Casimir inequalities for a spin-1 Heisenberg strip with three sites, one triangle and one square per cell

Each cell n ∈ ℤ has spins aₙ, bₙ and cₙ of length 1 (ħ = 1), and

H = Σₙ [aₙ·bₙ + bₙ·aₙ₊₁ + 4 (aₙ·cₙ + cₙ·aₙ₊₂ + bₙ·bₙ₊₁ + cₙ·cₙ₊₁)].

Bound the ground-state energy per cell, e, in exact rationals by adding angular momenta.

Bounds are rounded outwards (lower ones down, upper ones up). The gap and percentages come from the printed bounds, and the one after “at most” is rounded up.

Averaged over n, let x = ⟨aₙ·bₙ + bₙ·aₙ₊₁⟩/2, y = ⟨aₙ·cₙ + cₙ·aₙ₊₂⟩/2, z = ⟨bₙ·bₙ₊₁⟩ and u = ⟨cₙ·cₙ₊₁⟩, so that e = 2x + 8y + 4z + 4u. A block here is two groups of spins, with one coupling inside each and one between them. The pairs in a group of total length A add up to [A(A + 1) − Σs(s + 1)]/2, and groups of lengths A ≥ B have a scalar product in [−B(A + 1), AB]. A block's lowest level, averaged over its images under the lattice's symmetries, is a linear inequality on the means, and a linear program combines these.

Single bonds give x ≥ −2, y ≥ −2, z ≥ −2 and u ≥ −2, so e ≥ −4 − 16 − 8 − 8 = −36.

Blocks of three spins:
- With b₁ + b₂ of length 0, 1 or 2, a₂·(b₁ + b₂) + 2 b₁·b₂ is at least 0 − 4 = −4, −2 − 2 = −4 or −3 + 2 = −1, so x + z ≥ −2 (the last optimum had −4).
- c₁·(a₁ + a₃) ≥ −1×(2 + 1), so y ≥ −3/2 (was −2).
- c₂·(c₁ + a₂) ≥ −1×(2 + 1), so y + u ≥ −3 (was −4).
- b₂·(b₁ + b₃) ≥ −1×(2 + 1), so z ≥ −3/2 (was −2).
Then e = 2(x + z) + 4y + 4(y + u) + 2z ≥ −4 − 6 − 12 − 3 = −25. An optimal point is x = −1/2, y = −3/2, z = −3/2, u = −3/2.

Blocks of four spins:
- c₁·(a₁ + c₂ + a₃) ≥ −1×(3 + 1), so 2y + u ≥ −4 (was −9/2).
Then e = 2(x + z) + 4(2y + u) + 2z ≥ −4 − 16 − 3 = −23. An optimal point is x = −1/2, y = −4/3, z = −3/2, u = −4/3. Such blocks of five or six gain nothing in x, y, z and u alone.

All two-group blocks of up to six among nine consecutive spins (ordered a₁, b₁, c₁, a₂, …), with 16 unknowns, give e ≥ −22.2906 from 13 inequalities, a separate certificate that is not printed.

From above, take products of blocks in which two groups at full length are coupled to their least total spin. The projection theorem gives the moments, and a bond between blocks has their product. Periods of 1, 2 and 3 cells were searched.
- Single spins, repeated every two cells: point a₁, b₂, c₂ up and b₁, c₁, a₂ down. Then x = (−2×1 + 2×1)/4 = 0, y = −1, z = −1 and u = −1, so e ≤ −16.
- Pairs: nothing lower was found.
- Up to four spins: nothing lower was found.

Numerically, weighted clusters of 8 spins certify e ≥ −22.900 (0.2 s for the best cluster tried), and a matrix-product state of bond dimension 32 certifies e ≤ −20.132 (3 s). The gap between the rational bounds −22.2906 (from all two-group blocks) and −16 is 6.29, about 31% of |e| ≈ 20.132. By the numerical bounds, the rational lower bound's own error is at most 35% of that gap.

The matrix-product state has x = −0.0306, y = −1.2625, z = −1.3920 and u = −1.1006 (uncertified). Its excess over −23, which includes its own error, is the sum of each inequality's slack times its multiplier:

inequality | slack | multiplier | product
x + z ≥ −2 | 0.5774 | 2 | 1.1548
2y + u ≥ −4 | 0.3744 | 4 | 1.4976
z ≥ −3/2 | 0.1080 | 2 | 0.2160

These products, from the rounded means, add up to 2.8684.

With coupling J on the y, z and u bonds, e = 2x + 2Jy + Jz + Ju. Keep to coupled pairs. Other blocks then matter too, and give x ≥ −3/2, 4x + z ≥ −5, 2x + y ≥ −4, y + 2u ≥ −4, x + y ≥ −5/2 and y + u ≥ −5/2.

J | optimal x, y, z, u | e ≥
0 to 2/5 | −3/2, −1, 1, −3/2 | −3 − (5/2)J
2/5 to 2 | −1, −3/2, −1, −1 | −2 − 5J
2 to 8 | −1/2, −3/2, −3/2, −1 | −1 − (11/2)J